Order of two Bloch levels at Γ in a tetragonal lattice with space group P4̄n2

A particle in the infinite continuum has H = −∇² + V, with

V = −0.5 C₁ − 0.3 C₂ + C₃
C₁ = cos x cos z + cos y cos z
C₂ = cos x sin z − cos y sin z
C₃ = sin x sin y sin z

The coordinates are the phases bᵢ·r of the cell's reciprocal basis, so ∇² = ∂x² + ∂y² + 1.5∂z², with energies in units of ħ²b₁²/2m. Reciprocal vectors G = (h, j, l) have integer entries, and |G|² = h² + j² + 1.5l².

At Bloch vector k = (0, 0, 0), sector A is odd under (x, y, z) → (−x + π, y + π, z + π) and (−y + π, −x + π, −z + π). Sector B is even under (x + π, −y + π, z + π), and odd under (−x + π, y + π, z + π). Bound their lowest levels, E_A and E_B, and Δ = E_B − E_A.

Bounds are rounded outwards (lower ones down, upper ones up), and each term in a sum's upper bound is rounded up. Percentages, and bounds on Δ for this V, come from the printed numbers.

Term by term V ≥ −(0.5×2 + 0.3×2 + 1×1) = −2.6, and subdividing the cell proves V ≥ v = −1.1.

Sector A has symmetrized waves of kinetic energy 1, 1.5, 3.5, …, of which six are needed.

function | kinetic energy t | mean square
f₁ = cos x + cos y | 1 | 1
f₂ = cos z | 1.5 | 1/2
f₃ = cos x cos y cos z | 3.5 | 1/8
f₄ = cos 2x cos z + cos 2y cos z | 5.5 | 1/2
f₅ = cos 2x sin z − cos 2y sin z | 5.5 | 1/2
f₆ = sin 2x sin y sin z + sin x sin 2y sin z | 6.5 | 1/4

C₁f₁ = f₂ + 2 f₃ + (1/2) f₄
C₂f₁ = (1/2) f₅
C₃f₁ = (1/2) f₆
Vf₁ = −0.5 f₂ − f₃ − 0.25 f₄ − 0.15 f₅ + 0.5 f₆

So f₁ has energy θ = 1, and squared couplings (after normalization) w₂ = 0.5²/2 = 0.125, w₃ = 1²/8 = 0.125, w₄ = 0.25²/2 = 0.03125, w₅ = 0.15²/2 = 0.01125 and w₆ = 0.5²/4 = 0.0625. W = V − v is nonnegative with mean 1.1 in f₁, so Cauchy–Schwarz gives W ≥ |Wf₁⟩⟨Wf₁|/⟨f₁, Wf₁⟩ (Aronszajn). This rank-one term lifts the lowest level of −∇² + v from −0.1 to at least E, for any E between that and the next level, 0.4, at which Σ w/(t + v − E) ≤ 1.1²/(E + 0.1) − 1.1. At E = 0.32 the left side is 0.125/0.08 + 0.125/2.08 + 0.0425/4.08 + 0.0625/5.08 ≤ 1.563 + 0.061 + 0.011 + 0.013 = 1.648 and the right is at least 1.78, so E_A ≥ 0.32. V averages 0 in f₂, so f₁ + u f₂ has energy (1 − 0.5 u + 0.75 u²)/(1 + 0.5 u²), and u = 0.73 gives E_A ≤ 0.82.

Sector B starts at t = 1, 2, 2.5, …, of which seven are needed.

function | t | mean square
g₁ = sin y | 1 | 1/2
g₂ = sin x sin z | 2.5 | 1/4
g₃ = cos x sin y sin z | 3.5 | 1/8
g₄ = cos x sin y cos z | 3.5 | 1/8
g₅ = sin 2y sin z | 5.5 | 1/4
g₆ = sin 2y cos z | 5.5 | 1/4
g₇ = sin x cos 2y sin z | 6.5 | 1/8

C₁g₁ = g₄ + (1/2) g₆
C₂g₁ = g₃ − (1/2) g₅
C₃g₁ = (1/2) g₂ − (1/2) g₇
Vg₁ = 0.5 g₂ − 0.3 g₃ − 0.5 g₄ + 0.15 g₅ − 0.25 g₆ − 0.5 g₇

Here θ = 1, and w₂ = 0.5²/2 = 0.125, w₃ = 0.3²/4 = 0.0225, w₄ = 0.5²/4 = 0.0625, w₅ = 0.15²/2 = 0.01125, w₆ = 0.25²/2 = 0.03125 and w₇ = 0.5²/4 = 0.0625. Now W has mean 1.1, and E = 0.77 lies between −0.1 and 0.9. The sum is 0.125/0.63 + 0.085/1.63 + 0.0425/3.63 + 0.0625/4.63 ≤ 0.199 + 0.053 + 0.012 + 0.014 = 0.278, against 1.1²/0.87 − 1.1 ≥ 0.29, so E_B ≥ 0.77. V averages 0 in g₂, so g₁ + u g₂ has energy (1 + 0.5 u + 1.25 u²)/(1 + 0.5 u²), and u = −0.32 gives E_B ≤ 0.93.

So far −0.05 ≤ Δ ≤ 0.61, which leaves the order open. Now let P project on a sector's n functions of least kinetic energy, listed above or not. Ritz's upper bound ignores the rest. Schur's lower bound keeps the couplings to them, but lowers V to −1.1 among them. Aronszajn's lowers W = V + 1.1 ≥ 0 to WP(PWP)⁻¹PW, and also bounds the second level, which Temple's inequality needs.

sector | n | Ritz (upper) | Schur | Aronszajn | Temple | (upper − best lower)/splitting | time
A | 1 | 1.00 | 0.22 | 0.32 | −4.10 | 629% | 4 ms
A | 3 | 0.781 | 0.753 | 0.755 | 0.642 | 24% | 4 ms
A | 8 | 0.7644 | 0.7581 | 0.7584 | 0.7260 | 5.5% | 4 ms
A | 18 | 0.759288 | 0.759215 | 0.759216 | 0.758223 | 0.067% | 6 ms
A | 40 | 0.75922096 | 0.75922080 | 0.75922081 | 0.75921739 | 0.00014% | 8 ms
B | 1 | 1.00 | 0.73 | 0.77 | no bound | 213% | 4 ms
B | 4 | 0.920 | 0.840 | 0.847 | 0.707 | 67% | 4 ms
B | 9 | 0.889 | 0.862 | 0.863 | 0.771 | 24% | 4 ms
B | 20 | 0.86809 | 0.86730 | 0.86731 | 0.86084 | 0.72% | 5 ms
B | 47 | 0.867413 | 0.867383 | 0.867383 | 0.866991 | 0.028% | 10 ms
B | 104 | 0.86738561 | 0.86738554 | 0.86738554 | 0.86738406 | 6.5×10⁻⁵% | 23 ms

Hence 0.10816458 ≤ Δ ≤ 0.10816480, and A is lower. Among all the levels at this k (uncertified), E_A is band 2 and E_B is shared by bands 3 and 4.

First-order perturbation theory gives Δ = 0, missing the splitting. Second order gives 1 − 0.125/0.5 − 0.125/2.5 − 0.0425/4.5 − 0.0625/5.5 ≈ 0.6792 for A, which is provably too low, by about 74% of |Δ|. For B it gives 1 − 0.125/1.5 − 0.085/2.5 − 0.0425/4.5 − 0.0625/5.5 ≈ 0.8619, which is provably too low, by about 5.1% of |Δ|.

By Hellmann–Feynman, ⟨C⟩ is a level's slope in that term's amplitude. Every term has mean 0 in f₁ and g₁. The means in the converged states are uncertified, and the last column is proved.

term | mean in state A | in state B | Δ without the term
C₁ | 0.73 | 0.12 | [−0.0900, −0.0899]
C₂ | 0.02 | 0.08 | [0.117, 0.118]
C₃ | −0.02 | −0.17 | [0.187, 0.188]

Removing C₁ reverses the order.